Temple's inequality for the quantum dimer model on an open ladder of four rungs

The bonds ⟨ij⟩ are 1–2, 1–3, 2–4, 3–4, 3–5, 4–6, 5–6, 5–7, 6–8, 7–8. The states are the coverings of all sites by disjoint bonds. Each way of re-pairing two dimers has amplitude −t, and adds v to the energy of the covering that allows it. Enclose the lowest eigenvalue E₀ for
  (a) t = 3; v = −1
  (b) t = 1; v = −1
  (c) t = 1; v = −2

Bounds on energies and overlaps are rounded outwards (lower ones down, upper ones up). Percentages come from the rounded numbers as printed.

(a) No off-diagonal element is positive, so by Perron–Frobenius some ground state is nonnegative and has every symmetry. Up to the site permutations (1 2)(3 4)(5 6)(7 8) and (1 7)(2 8)(3 5)(4 6), the amplitudes (with their weights) are ψ₁ on [1–2 3–4 5–6 7–8] (1), ψ₂ on [1–2 3–4 5–7 6–8] (2), ψ₃ on [1–2 3–5 4–6 7–8] (1), ψ₄ on [1–3 2–4 5–7 6–8] (1). The weight w counts the configurations that share an amplitude. H is symmetric for the squared norm Σ wψ², and ⟨H⟩ = Σ wψ(Hψ)/Σ wψ². On the amplitudes, H acts as
  (Hψ)₁ = −3ψ₁ − 6ψ₂ − 3ψ₃
  (Hψ)₂ = −3ψ₁ − 2ψ₂ − 3ψ₄
  (Hψ)₃ = −3ψ₁ − ψ₃
  (Hψ)₄ = −6ψ₂ − 2ψ₄

Delete row and column 2. What is left maps (4, 3, 1) to (−21, −15, −2), so none of its levels is below the smallest entry-by-entry ratio of the second vector to the first (Barta). By interlacing, the second level of these equations is at least β = −21/4. Then ⟨(H − E₀)(H − β)⟩ ≥ 0 gives E₀ ≥ ⟨H⟩ − σ²/(β − ⟨H⟩), for a state of variance σ² with ⟨H⟩ < β (Temple), while E₀ ≤ ⟨H⟩.

ψ = (4, 3, 2, 3) has Hψ = (−36, −27, −14, −24), and
  ⟨ψ|ψ⟩ = 16 + 18 + 4 + 9 = 47
  ⟨ψ|Hψ⟩ = −144 − 162 − 28 − 72 = −406
  ⟨Hψ|Hψ⟩ = 1296 + 1458 + 196 + 576 = 3526
So ⟨H⟩ = −406/47 ≤ −8.6382 and σ² = 3526/47 − (406/47)² ≈ 0.4011. In terms of the three sums, Temple's bound is (β⟨ψ|Hψ⟩ − ⟨Hψ|Hψ⟩)/(β⟨ψ|ψ⟩ − ⟨ψ|Hψ⟩), so E₀ ≥ [−(21/4)·(−406) − 3526]/[−(21/4)·47 + 406] = −5578/637 ≥ −8.7567.

ψ = (13, 10, 5, 9) has Hψ = (−114, −86, −44, −78), and
  ⟨ψ|ψ⟩ = 169 + 200 + 25 + 81 = 475
  ⟨ψ|Hψ⟩ = −1482 − 1720 − 220 − 702 = −4124
  ⟨Hψ|Hψ⟩ = 12996 + 14792 + 1936 + 6084 = 35808
So ⟨H⟩ = −4124/475 ≤ −8.6821 and σ² = 35808/475 − (4124/475)² ≈ 0.0063. Then E₀ ≥ [−(21/4)·(−4124) − 35808]/[−(21/4)·475 + 4124] ≥ −8.6840. This state's squared overlap with the ground state is at least (β − ⟨H⟩)/(β − E₀) (Eckart), and so by the lower bound at least 0.999.

Hence −8.6840 ≤ E₀ ≤ −8.6821, a gap of 0.033% of the trial energy's depth below the best unsymmetrized configuration (at −3). Numerically (uncertified) E₀ ≈ −8.68305, so the lower bound has 50% of the slack.

(b) Now
  (Hψ)₁ = −3ψ₁ − 2ψ₂ − ψ₃
  (Hψ)₂ = −ψ₁ − 2ψ₂ − ψ₄
  (Hψ)₃ = −ψ₁ − ψ₃
  (Hψ)₄ = −2ψ₂ − 2ψ₄

Delete row and column 2. What is left maps (2, 1, 1) to (−7, −3, −2), so β = −7/2.

ψ = (4, 2, 1, 2) has Hψ = (−17, −10, −5, −8), and
  ⟨ψ|ψ⟩ = 16 + 8 + 1 + 4 = 29
  ⟨ψ|Hψ⟩ = −68 − 40 − 5 − 16 = −129
  ⟨Hψ|Hψ⟩ = 289 + 200 + 25 + 64 = 578
So ⟨H⟩ = −129/29 ≤ −4.4482 and σ² = 578/29 − (129/29)² ≈ 0.1439. Then E₀ ≥ [−(7/2)·(−129) − 578]/[−(7/2)·29 + 129] = −23/5 = −4.6.

ψ = (10, 6, 3, 5) has Hψ = (−45, −27, −13, −22), and
  ⟨ψ|ψ⟩ = 100 + 72 + 9 + 25 = 206
  ⟨ψ|Hψ⟩ = −450 − 324 − 39 − 110 = −923
  ⟨Hψ|Hψ⟩ = 2025 + 1458 + 169 + 484 = 4136
So ⟨H⟩ = −923/206 ≤ −4.4805 and σ² = 4136/206 − (923/206)² ≈ 0.0021. Then E₀ ≥ [−(7/2)·(−923) − 4136]/[−(7/2)·206 + 923] = −1811/404 ≥ −4.4827. This state's squared overlap with the ground state is at least 0.997.

Hence −4.4827 ≤ E₀ ≤ −4.4805, a gap of 0.15% of the trial energy's depth below the best unsymmetrized configuration (at −3). Numerically E₀ ≈ −4.48119, so the lower bound has 69% of the slack.

(c) Now
  (Hψ)₁ = −6ψ₁ − 2ψ₂ − ψ₃
  (Hψ)₂ = −ψ₁ − 4ψ₂ − ψ₄
  (Hψ)₃ = −ψ₁ − 2ψ₃
  (Hψ)₄ = −2ψ₂ − 4ψ₄

Delete row and column 1. What is left maps (2, 1, 3) to (−11, −2, −16), so β = −11/2.

ψ = (4, 2, 1, 1) has Hψ = (−29, −13, −6, −8), and
  ⟨ψ|ψ⟩ = 16 + 8 + 1 + 1 = 26
  ⟨ψ|Hψ⟩ = −116 − 52 − 6 − 8 = −182
  ⟨Hψ|Hψ⟩ = 841 + 338 + 36 + 64 = 1279
So ⟨H⟩ = −182/26 = −7 and σ² = 1279/26 − (182/26)² ≈ 0.1923. Then E₀ ≥ [−(11/2)·(−182) − 1279]/[−(11/2)·26 + 182] = −278/39 ≥ −7.1283.

ψ = (14, 6, 3, 4) has Hψ = (−99, −42, −20, −28), and
  ⟨ψ|ψ⟩ = 196 + 72 + 9 + 16 = 293
  ⟨ψ|Hψ⟩ = −1386 − 504 − 60 − 112 = −2062
  ⟨Hψ|Hψ⟩ = 9801 + 3528 + 400 + 784 = 14513
So ⟨H⟩ = −2062/293 ≤ −7.0375 and σ² = 14513/293 − (2062/293)² ≈ 0.0054. Then E₀ ≥ [−(11/2)·(−2062) − 14513]/[−(11/2)·293 + 2062] = −6344/901 ≥ −7.0411. This state's squared overlap with the ground state is at least 0.997.

Hence −7.0411 ≤ E₀ ≤ −7.0375, a gap of 0.35% of the trial energy's depth below the best unsymmetrized configuration (at −6). Numerically E₀ ≈ −7.03864, so the lower bound has 68% of the slack.